Lowest energy at 3/2 flux quanta per cell in a square lattice with plane group p4

A spinless charge in the infinite plane has H = (−i∇ − A)² + V, with

V = 0.2 C₁ + 0.2 C₂ + 0.1 C₃ − 0.1 C₄
C₁ = cos x + cos y
C₂ = cos x cos y
C₃ = cos 2x + cos 2y
C₄ = cos(2x − y) + cos(x + 2y)

Lengths are in units of a/2π and energies of (2πħ/a)²/2m, for a square of side a. Reciprocal vectors G = (h, j) have integer entries, and |G|² = h² + j². The field B = curl A is uniform, and B times the cell's area is 2π × 3/2. Bound the bottom E₀ of the spectrum.

Bounds are rounded outwards (lower ones down, upper ones up) unless marked ≈, and the factors exp(−X/2) and √(1 − exp(−X)) below are rounded up. Percentages come from the printed numbers.

The cell's area is 4π², so B ≈ 0.2387324, and without V the Landau levels are (2n + 1)B. Term by term V ≥ −(0.2×2 + 0.2×1 + 0.1×2 + 0.1×2) = −1, and subdividing the cell proves V ≥ v = −0.418. Hence E₀ ≥ B + v ≥ −0.180. By the diamagnetic inequality, E₀ is also at least its value with no field, which plane waves put above −0.042. To mix the two, let K = (−i∇ − A)² ≥ B and write H = 0.8K + (0.2K + V). The bracket is at least the bottom of −0.2∇² + V, which plane waves put above −0.119. So E₀ ≥ 0.8B − 0.119 ≥ 0.071, better than either.

Let P project on the lowest Landau level. It turns a wave exp(iG·r) into exp(−X/2) times a unitary, with X = |G|²/2B. These are the waves of V and V²:

wave | G² | sum of coefficients' sizes ≤ | X | exp(−X/2) ≤
C₁ | 1 | 2 | 2.094 | 0.351
C₂ | 2 | 1 | 4.19 | 0.124
C₃ | 4 | 2 | 8.38 | 0.016
C₄ | 5 | 2 | 10.5 | 0.006
C₅ = cos(2x + y) + cos(x − 2y) | 5 | 2 | 10.5 | 0.006
C₆ = cos 2x cos 2y | 8 | 1 | 16.8 | 0.001
C₇ = cos 3x + cos 3y | 9 | 2 | 18.8 | 0.001
C₈ = cos(3x + y) + cos(x − 3y) | 10 | 2 | 20.9 | 0.001
C₉ = cos(3x − y) + cos(x + 3y) | 10 | 2 | 20.9 | 0.001
C₁₀ = cos(3x + 2y) + cos(2x − 3y) | 13 | 2 | 27.2 | 0.001
C₁₁ = cos(3x − 2y) + cos(2x + 3y) | 13 | 2 | 27.2 | 0.001
C₁₂ = cos 4x + cos 4y | 16 | 2 | 33.5 | 0.001
C₁₃ = cos(4x − y) + cos(x + 4y) | 17 | 2 | 35.6 | 0.001
C₁₄ = cos(4x − 2y) + cos(2x + 4y) | 20 | 2 | 41.9 | 0.001

So ‖PVP‖ ≤ 0.4×0.351 + 0.2×0.124 + 0.2×0.016 + 0.2×0.006 = 0.1696. Each wave leaks out of the level with amplitude √(1 − exp(−X)), so the squared coupling to higher levels is at most (0.4×0.937 + 0.2×0.993 + 0.2×1 + 0.2×1)² ≤ 0.948. It's also at most ‖PV²P‖, and
V² = 0.07 + 0.04 C₁ + 0.08 C₂ + 0.01 C₃ + 0.04 C₄ + 0.02 C₅ − 0.01 C₆ + 0.01 C₇ + 0.02 C₈ − 0.01 C₉ − 0.01 C₁₀ − 0.01 C₁₁ + 0.005 C₁₂ − 0.01 C₁₃ + 0.005 C₁₄
makes that at most 0.07 + 0.08×0.351 + 0.08×0.124 + 0.02×0.016 + 0.08×0.006 + 0.04×0.006 + 0.01×0.001 + 0.02×0.001 + 0.04×0.001 + 0.02×0.001 + 0.02×0.001 + 0.02×0.001 + 0.01×0.001 + 0.02×0.001 + 0.01×0.001 ≤ 0.110. The two blocks of H are at least B − 0.1696 ≥ 0.0691 and 3B + v ≥ 0.2981. The 2×2 matrix with that diagonal and squared coupling 0.11 gives E₀ ≥ −0.168, which is no improvement. From above, the level's Gaussian state damps each wave by exp(−X). Centred at (1, 1)π, where C₁ ≈ −2.00, C₂ ≈ 1.00, C₃ ≈ 2.00 and C₄ ≈ −2.00, it gives E₀ ≤ 0.193.

The unitaries for (1, 0) and (0, 1) commute up to exp(±2πi × 2/3), so they reduce to 3×3 clock and shift matrices, times phases exp(iθ₁) and exp(iθ₂). Now let P keep N levels. At each θ, Ritz's method gives an upper bound. Any E < (2N + 1)B + v is a lower one if no eigenvalue falls below it on subtracting [PV²P − (PVP)²]/[(2N + 1)B + v − E] (Schur). The best state's energy is stationary in θ, so a grid of half-spacing δ misses it by at most ½Σ|V(G)|(|h| + |j|)²δ² ≈ 1.90δ², an allowance that the lower bounds include.

N | (2N + 1)B + v | E₀ ≥ | E₀ ≤ | width/(B − E₀) | allowance for θ | time
1 | 0.30 | −0.008 | 0.141 | 133% | 0.00071 | 0.7 s
2 | 0.78 | 0.082 | 0.141 | 53% | 0.00071 | 0.97 s
4 | 1.73 | 0.114 | 0.135 | 19% | 7.9×10⁻⁵ | 1.8 s
8 | 3.64 | 0.1251 | 0.1304 | 4.7% | 7.9×10⁻⁵ | 2.4 s
20 | 9.37 | 0.126777 | 0.126799 | 0.020% | 8.8×10⁻⁶ | 11 s

So 0.126777 ≤ E₀ ≤ 0.126799, and the lattice lowers the energy by between 0.111933 and 0.111956. The lowest level's upper bound alone finds 87% of the proved 0.111933. At other fields:

flux quanta | B | E₀ | B − E₀
0 | 0 | [−0.042, −0.041] | [0.041, 0.042]
1 | 0.1592 | [0.054, 0.055] | [0.104, 0.106]
3/2 | 0.2387324 | [0.126777, 0.126799] | [0.111933, 0.111956]
4 | 0.6366 | [0.489, 0.491] | [0.145, 0.148]